The Hartree–Fock weight in triplet AlAs, from energy moments

AlAs has a bond of 2.55 Å, with z pointing from Al to As. Ĥ is the Coulomb Hamiltonian of 8 electrons (38 more are frozen) in 8 orbitals: 10σ² 11σ² 12σ² 5π² of Hartree–Fock (ROHF) in cc-pVTZ, and the 3 virtual combinations closest to the STO-3G space. Its rounded integrals define a finite-basis problem, not the continuum one. Energies are in mEh, with totals counted from E(ROHF) = −2476.148 Eh. The spin-averaged Fock levels are 10σ −704 (91% on As), 11σ −424 (64% on Al), 12σ −271 (53% on Al), 5π −153 (96% on As), 6π 247 (96% on Al) and 13σ 367 (72% on Al). Percentages are uncertified weights of orbitals on atoms and, below, of vectors in excitations i → a of the ROHF determinant (only the largest are listed).

ψ is the lowest of 584 ³A₂ states (in C₂v), with energy E₀. Bound w = |⟨Φ|ψ⟩|², for the ROHF determinant Φ, from its Lanczos coefficients a_k (diagonal) and b_k, which encode its energy moments, and a sharp floor under the second level. Bounds are rounded outwards. Widths are taken from the printed bounds; other table entries, intermediate steps and diagnostics use unrounded values.

As exceptions, (V/D)², the share of the variance and the share of the slack come from the printed numbers.

The second ³A₂ level (83% 12σ² → 5π 6π), rounded down, is β = 231. A verified Cholesky factorization of Ĥ − β plus a rank-one term proves that only ψ lies below it (this step needs the whole matrix, and is not timed below). So w is Φ's whole weight below 231. These are the heaviest excitations in ψ, each with the norm V and mean energy D of its part of ĤΦ, and the first-order weight (V/D)² (all uncertified):
excitation | coupling V | energy D | (V/D)² | weight in ψ
11σ² → 6π² | 75 | 945 | 0.0063 | 0.0075
11σ 12σ → 6π² | 61 | 888 | 0.0047 | 0.0075
12σ² → 13σ² | 54 | 869 | 0.0039 | 0.0032
12σ² → 6π² | 37 | 689 | 0.0029 | 0.0028
12σ 5π → 6π 13σ | 38 | 904 | 0.0018 | 0.0017

Their V² make up 63% of the variance, b₁² = 154.69². With a₁ = 0, Cantelli's inequality gives w ≥ 231²/(231² + 154.69²) ≈ 0.690. Next, a₂ = 947.77, so the Ritz values are 473.885 ∓ √(473.885² + 154.69²) = −24.61 and 972.38. As E₀ is below the first, averaging (Ĥ − 972.38)² in Φ gives w ≤ (154.69² + 972.38²)/996.99² ≈ 0.976 (Gauss). For the other side, the pivots of the Lanczos matrix minus β start from d₁ = −231, with d₂ = 947.77 − 231 + 154.69²/231 = 820.4. Closing the chain with a* = β + b₂²/d₂ = 231 + 359.84²/820.4 = 388.8 makes β an eigenvalue, with the levels −35.3, 231 and 1140.9 (Gauss–Radau) and the lowest eigenvector (1, −0.2282, 0.1936). No spectrum with these moments has less weight below β (Chebyshev–Markov–Stieltjes), so w ≥ 1/(1 + 0.2282² + 0.1936²) ≈ 0.917.

Repeating this for 9 steps (2 ms to find a_k and b_k), the lowest levels also enclose E₀ (Lehmann, Ritz). The last column uses the uncertified w = 0.96635:
k | a_k | b_k | d_k | a* | E₀ ≥ | E₀ ≤ | w ≥ | w ≤ | width/(1 − w)
1 | 0 | 155 | −231 | 127 | −103.6 | 0 | 0.690 | 1 | 9.2
2 | 948 | 360 | 820 | 389 | −35.4 | −24.6 | 0.917 | 0.976 | 1.8
3 | 1582 | 682 | 1193 | 621 | −28.8 | −26.7 | 0.955 | 0.970 | 0.45
4 | 1889 | 960 | 1268 | 959 | −27.78 | −27.18 | 0.9629 | 0.9678 | 0.15
5 | 2279 | 1088 | 1320 | 1127 | −27.54 | −27.32 | 0.9650 | 0.9670 | 0.059
6 | 2776 | 1235 | 1649 | 1156 | −27.443 | −27.372 | 0.96587 | 0.96665 | 0.023
7 | 2650 | 1632 | 1494 | 2013 | −27.423 | −27.389 | 0.96609 | 0.96651 | 0.012
8 | 3461 | 842 | 1447 | 720 | −27.4082 | −27.3996 | 0.96627 | 0.96640 | 0.0039
9 | 1960 | 1195 | 1240 | 1384 | −27.4052 | −27.4018 | 0.966315 | 0.966369 | 0.0016

At k = 3, 76% of the slack is in the lower bound, whose spectrum puts 0.020 at 231. The true second level has no weight, and the heaviest excited levels have 0.0027 at 342 (85% 12σ → 13σ), 0.0024 at 812 (43% 10σ 11σ → 5π 6π) and 0.0038 at 1076 (68% 11σ² → 13σ²), uncertified. Lowering β to 102 or 24 would leave w ≥ 0.926 or 0.773. Knowing E₀ = −27.40 would give Eckart's w ≥ 231/258.40 ≈ 0.893, and Gordon's w ≤ 1/(1 + (27.40/154.69)²) ≈ 0.970, and then [0.9594, 0.9673] at k = 2, [0.9650, 0.9667] at k = 3 and [0.96593, 0.96645] at k = 4.

Varying Al–As, with new orbitals each time:
Al–As | b₁ | a₂ | b₂ | β | w ≥ (Cantelli) | w at k = 2 | w later | heaviest excitation
2.20 Å | 157 | 1077 | 436 | 228 | 0.677 | [0.912, 0.980] | [0.9690, 0.9711] at k = 5 | 0.63% 11σ 12σ → 6π²
2.55 Å | 155 | 948 | 360 | 231 | 0.690 | [0.917, 0.976] | [0.9629, 0.9678] at k = 4 | 0.75% 11σ² → 6π²
3.00 Å | 152 | 835 | 289 | 226 | 0.688 | [0.920, 0.970] | [0.9587, 0.9612] at k = 5 | 1.5% 11σ² → 6π²
3.40 Å | 151 | 782 | 251 | 187 | 0.605 | [0.909, 0.967] | [0.9524, 0.9558] at k = 5 | 1.9% 11σ² → 6π²
4.10 Å | 151 | 742 | 218 | 136 | 0.447 | [0.888, 0.964] | [0.9434, 0.9465] at k = 6 | 2.2% 11σ² → 6π²

So w falls at each step from 2.20 Å to 4.10 Å.